Ising three-leg ladder, with J₁, J₂, J₃, J₄, J₅ and h

Each cell of an infinite three-leg ladder has spins a, b and c, each ±1. A prime marks a spin of the previous cell. The energy is the sum over cells of w = J₁(ab + bc) + J₂(aa′ + cc′) + J₃bb′ + J₄ac + J₅(ac′ + ca′) − h(a + b + c). Bound the least energy per cell, E₀, over all sequences, for (J₁, J₂, J₃, J₄, J₅, h) = (2, 3, 1, 1, 1, 7), (1, −1, 1, 2, 2, 1) and (−1, 1, 2, −2, 2, 4).

A sequence is a walk v → v′ on 8 states, the last cell, and w(x) is the cost of appending x. For any function u, u(v′) − u(v) telescopes, so E₀ ≥ min [w + u(v′) − u(v)] over all steps. Any cycle's mean cost is an upper bound, and the best u reaches the minimum mean cycle.

For (2, 3, 1, 1, 1, 7), no step is cheaper than appending +++ to −−−, so E₀ ≥ 4 − 6 − 1 + 1 − 2 − 21 = −25. Let fₖ(v) = min [w + fₖ₋₁(v′)], with f₀ = 0, be the least cost of k steps from v.

v | w(+++) | w(++−) | w(+−+) | w(+−−) | w(−++) | w(−+−) | w(−−+) | w(−−−) | f₁ | f₂ | f₃ | f₄
+++ | −7 | −7 | −3 | 5 | −7 | −3 | 5 | 17 | −7 | −26 | −33 | −52
++− | −15 | −3 | −11 | 9 | −11 | 5 | 1 | 25 | −15 | −26 | −41 | −52
+−+ | −9 | −9 | −1 | 7 | −9 | −5 | 7 | 19 | −9 | −28 | −35 | −54
+−− | −17 | −5 | −9 | 11 | −13 | 3 | 3 | 27 | −17 | −28 | −43 | −54
−++ | −15 | −11 | −11 | 1 | −3 | 5 | 9 | 25 | −15 | −26 | −41 | −52
−+− | −23 | −7 | −19 | 5 | −7 | 13 | 5 | 33 | −23 | −30 | −49 | −56
−−+ | −17 | −13 | −9 | 3 | −5 | 3 | 11 | 27 | −17 | −28 | −43 | −54
−−− | −25 | −9 | −17 | 7 | −9 | 11 | 7 | 35 | −25 | −32 | −51 | −58

Cutting the walk into free pieces of k steps gives E₀ ≥ min fₖ/k = −25, −16, −17, −29/2. Karp's algorithm finds the cycle (+++ −+−), which gives E₀ ≤ −13, leaving gaps of 25%, 6.3%, 8.3%, 3.1%. Gaps are relative to the full range of the energy per cell, from the minimum to the maximum mean cycle, 48. Take u = min [fₖ + 13k] over k = 0 to 4. Then no excess Δ = w + u(v′) − u(v) + 13 is negative:

v | u | Δ(+++) | Δ(++−) | Δ(+−+) | Δ(+−−) | Δ(−++) | Δ(−+−) | Δ(−−+) | Δ(−−−)
+++ | 0 | 6 | 4 | 8 | 14 | 4 | 0 | 14 | 18
++− | −2 | 0 | 10 | 2 | 20 | 2 | 10 | 12 | 28
+−+ | −2 | 6 | 4 | 12 | 18 | 4 | 0 | 18 | 22
+−− | −4 | 0 | 10 | 6 | 24 | 2 | 10 | 16 | 32
−++ | −2 | 0 | 2 | 2 | 12 | 10 | 10 | 20 | 28
−+− | −10 | 0 | 14 | 2 | 24 | 14 | 26 | 24 | 44
−−+ | −4 | 0 | 2 | 6 | 16 | 10 | 10 | 24 | 32
−−− | −12 | 0 | 14 | 6 | 28 | 14 | 26 | 28 | 48

Δ vanishes along −+− → +++ → −+−, which repeats (+++ −+−), so E₀ = J₃ + J₄ − 2J₂ − 2J₅ − h = −13. No other cycle ties. A cheapest fault, …(+++ −+−) +−+ −+− (+++ −+−)…, pays 2 on −+− → +−+. Now vary h ≥ 0 alone. As E₀ is concave, certificates at the crossings and limits (not shown) prove the whole table.

a ground state | E₀ | range
(+−+ −+−) | −12 | 0 ≤ h ≤ 6
(+++ −+−) | −6 − h | 6 ≤ h ≤ 9
(+++ ++−) | 3 − 2h | 9 ≤ h ≤ 11
(+++) | 14 − 3h | h ≥ 11

For (1, −1, 1, 2, 2, 1), no step is cheaper than appending ++− to +−−, so E₀ ≥ −2 − 1 − 2 − 4 − 1 = −10.

v | w(+++) | w(++−) | w(+−+) | w(+−−) | w(−++) | w(−+−) | w(−−+) | w(−−−) | f₁ | f₂ | f₃ | f₄
+++ | 4 | −2 | 0 | −2 | −2 | 0 | −2 | 4 | −2 | −12 | −20 | −30
++− | 2 | −8 | −2 | −8 | 4 | 2 | 4 | 6 | −8 | −18 | −26 | −36
+−+ | 2 | −4 | 2 | 0 | −4 | −2 | 0 | 6 | −4 | −12 | −22 | −30
+−− | 0 | −10 | 0 | −6 | 2 | 0 | 6 | 8 | −10 | −18 | −28 | −36
−++ | 2 | 4 | −2 | 4 | −8 | 2 | −8 | 6 | −8 | −18 | −26 | −36
−+− | 0 | −2 | −4 | −2 | −2 | 4 | −2 | 8 | −4 | −12 | −20 | −30
−−+ | 0 | 2 | 0 | 6 | −10 | 0 | −6 | 8 | −10 | −18 | −28 | −36
−−− | −2 | −4 | −2 | 0 | −4 | 2 | 0 | 10 | −4 | −12 | −22 | −30

So E₀ ≥ min fₖ/k = −10, −9, −28/3, −9. Karp's algorithm finds the cycle (++− +−−), which gives E₀ ≤ −9, leaving gaps of 5.3%, 0, 1.8%, 0. Gaps are relative to the full range, 19. Take u = min [fₖ + 9k] over k = 0 to 4. Then no excess Δ = w + u(v′) − u(v) + 9 is negative:

v | u | Δ(+++) | Δ(++−) | Δ(+−+) | Δ(+−−) | Δ(−++) | Δ(−+−) | Δ(−−+) | Δ(−−−)
+++ | 0 | 13 | 7 | 9 | 6 | 7 | 9 | 6 | 13
++− | 0 | 11 | 1 | 7 | 0 | 13 | 11 | 12 | 15
+−+ | 0 | 11 | 5 | 11 | 8 | 5 | 7 | 8 | 15
+−− | −1 | 10 | 0 | 10 | 3 | 12 | 10 | 15 | 18
−++ | 0 | 11 | 13 | 7 | 12 | 1 | 11 | 0 | 15
−+− | 0 | 9 | 7 | 5 | 6 | 7 | 13 | 6 | 17
−−+ | −1 | 10 | 12 | 10 | 15 | 0 | 10 | 3 | 18
−−− | 0 | 7 | 5 | 7 | 8 | 5 | 11 | 8 | 19

Δ vanishes along +−− → ++− → +−−, which repeats (++− +−−), so E₀ = 2J₂ − J₃ − J₄ − 2J₅ = −9. The only other such cycle, (−++ −−+), shares no state with it, so there is no residual entropy. Now vary h ≥ 0 alone.

a ground state | E₀ | range
(++− +−−) | −9 | 0 ≤ h ≤ 2
(++−) | −7 − h | 2 ≤ h ≤ 7
(+++) | 7 − 3h | h ≥ 7

For (−1, 1, 2, −2, 2, 4), no step is cheaper than appending +++ to −−−, so E₀ ≥ −2 − 2 − 2 − 2 − 4 − 12 = −24.

v | w(+++) | w(++−) | w(+−+) | w(+−−) | w(−++) | w(−+−) | w(−−+) | w(−−−) | f₁ | f₂ | f₃ | f₄
+++ | −8 | 0 | 0 | 4 | 0 | 0 | 4 | 0 | −8 | −24 | −32 | −48
++− | −14 | −2 | −6 | 2 | 2 | 6 | 6 | 6 | −14 | −22 | −38 | −46
+−+ | −12 | −4 | 4 | 8 | −4 | −4 | 8 | 4 | −12 | −24 | −36 | −48
+−− | −18 | −6 | −2 | 6 | −2 | 2 | 10 | 10 | −18 | −26 | −42 | −50
−++ | −14 | 2 | −6 | 6 | −2 | 6 | 2 | 6 | −14 | −22 | −38 | −46
−+− | −20 | 0 | −12 | 4 | 0 | 12 | 4 | 12 | −20 | −28 | −44 | −52
−−+ | −18 | −2 | −2 | 10 | −6 | 2 | 6 | 10 | −18 | −26 | −42 | −50
−−− | −24 | −4 | −8 | 8 | −4 | 8 | 8 | 16 | −24 | −32 | −48 | −56

So E₀ ≥ min fₖ/k = −24, −16, −16, −14. Karp's algorithm finds the cycle (+++ −−−), which gives E₀ ≤ −12, leaving gaps of 43%, 14%, 14%, 7.1%. Gaps are relative to the full range, 28. Take u = min [fₖ + 12k] over k = 0 to 4. Then no excess Δ = w + u(v′) − u(v) + 12 is negative:

v | u | Δ(+++) | Δ(++−) | Δ(+−+) | Δ(+−−) | Δ(−++) | Δ(−+−) | Δ(−−+) | Δ(−−−)
+++ | 0 | 4 | 10 | 12 | 10 | 10 | 4 | 10 | 0
++− | −2 | 0 | 10 | 8 | 10 | 14 | 12 | 14 | 8
+−+ | 0 | 0 | 6 | 16 | 14 | 6 | 0 | 14 | 4
+−− | −6 | 0 | 10 | 16 | 18 | 14 | 12 | 22 | 16
−++ | −2 | 0 | 14 | 8 | 14 | 10 | 12 | 10 | 8
−+− | −8 | 0 | 18 | 8 | 18 | 18 | 24 | 18 | 20
−−+ | −6 | 0 | 14 | 16 | 22 | 10 | 12 | 18 | 16
−−− | −12 | 0 | 18 | 16 | 26 | 18 | 24 | 26 | 28

Δ vanishes along −−− → +++ → −−−, which repeats (+++ −−−), so E₀ = 2J₁ − 2J₂ − J₃ + J₄ − 2J₅ = −12. No other cycle ties. A cheapest fault, …(+++ −−−) +++ +++ −−− (+++ −−−)…, pays 4 on +++ → +++. Now vary h ≥ 0 alone.

a ground state | E₀ | range
(+++ −−−) | −12 | 0 ≤ h ≤ 16/3
(+++) | 4 − 3h | h ≥ 16/3